Two electrons on a ring with a barrier

Two electrons (ħ = m = 1) move in the continuum on a ring of circumference 4, with −2 ≤ x ≤ 2, in the potential v(x) = 0.2χ[−0.5, 0.5], where χ is 1 on its interval and 0 elsewhere. They have the softened Coulomb repulsion w(r) = 1/√(r² + 1) along the chord r = (4/π)|sin(πΔx/4)|. E is the lowest singlet without flux. What does a flux Φ of half a quantum do?

Bounds, including those on w and one-electron levels, are rounded outwards (lower ones down, upper ones up). Tabulated gaps come from the printed numbers.

The lowest one-electron levels are:
Φ | orbital | free wavenumber | energy to first order in v | certified at least
0 | 1 | 0 | 0 + 0.050 | 0.046
0 | 2, 3 | ±(1/2)π | 1.234 + 0.050 ± 0.032 | 1.251, 1.317
½ | 1, 2 | ±(1/4)π | 0.308 + 0.050 ± 0.045 | 0.313, 0.400
Dropping w gives E ≥ 2 × 0.046 = 0.092, and w ≥ w(4/π) ≥ 0.617 raises that to 0.709.

A preliminary trial state gives E ≤ 0.87. Bazley's inequality w ≥ P[P(w + c)⁻¹P]⁻¹P − c holds for any projection P and shift c > 0. If P keeps the orbital products with energy under the cutoff 0.87 + c, all others stay at or above 0.87, and a finite matrix gives the bound. For the orbitals (1,1) alone, ⟨w⟩ ≈ 0.776 would become 1/0.9436 − 0.3 ≈ 0.760 at c = 0.3. The cutoff 1.17 keeps one singlet and gives 0.852. The final trial state's main configurations in the first eight orbitals have these uncertified weights.
orbitals | energy | in that matrix's lowest state | in the final trial state
(1,1) | 2 × 0.046 = 0.092 | 1.0000 | 0.9972
(2,2) | 2 × 1.251 = 2.502 | left out | 0.0015
(3,3) | 2 × 1.317 = 2.634 | left out | 0.0012
all others | – | under 0.0005 | 0.0001

Rayleigh–Ritz gives upper bounds, and gaps are relative to w's effect, 0.769.
c | cutoff | states | lower | upper | gap | time
0.3 | 1.17 | 1 | 0.852 | 0.869 | 2.2% | 20 ms
3 | 3.87 | 6 | 0.861395 | 0.861494 | 0.013% | 20 ms
10 | 10.87 | 15 | 0.8614543 | 0.8614565 | 0.00029% | 20 ms
At the fixed cutoff 3.87, c = 0.15 gives 0.861103, c = 1.5 gives 0.861332, c = 3 gives 0.861395 and c = 3.3 gives only the omitted states' 3.87 − 3.3 = 0.57. Altogether 0.8614543 ≤ E ≤ 0.8614565. Even without w, the enclosures of the orbital energies would leave a gap of 7.7×10⁻⁷.

The same method encloses the other states.
state | bound without w | main orbitals and weight | lower | upper | minus E
lowest triplet at Φ = 0 | 1.297 | (1,2), over 99% | 1.9785363 | 1.9785372 | [1.1170798, 1.1170829]
lowest singlet at Φ = ½ | 0.626 | (1,1), 93% | 1.4297273 | 1.4297278 | [0.5682708, 0.5682735]
lowest triplet at Φ = ½ | 0.713 | (1,2), over 99% | 1.395349 | 1.395364 | [0.5338925, 0.5339097]
The flux raises the ground state by between 0.5338925 and 0.5339097. The ground state is a singlet at Φ = 0 and a triplet at Φ = ½.

Other repulsions give:
w | ground state at Φ = 0 | at Φ = ½ | shift
0.1/√(r² + 1) | singlet [0.17029, 0.17030] | singlet [0.70855, 0.70856] | [0.53825, 0.53827]
0.25/√(r² + 1) | singlet [0.28625, 0.28627] | singlet [0.83085, 0.83086] | [0.54458, 0.54461]
0.5/√(r² + 1) | singlet [0.47884, 0.47885] | singlet [1.03279, 1.03280] | [0.55394, 0.55396]
1.5/√(r² + 1) | singlet [1.24071, 1.24072] | triplet [1.73519, 1.73520] | [0.49447, 0.49449]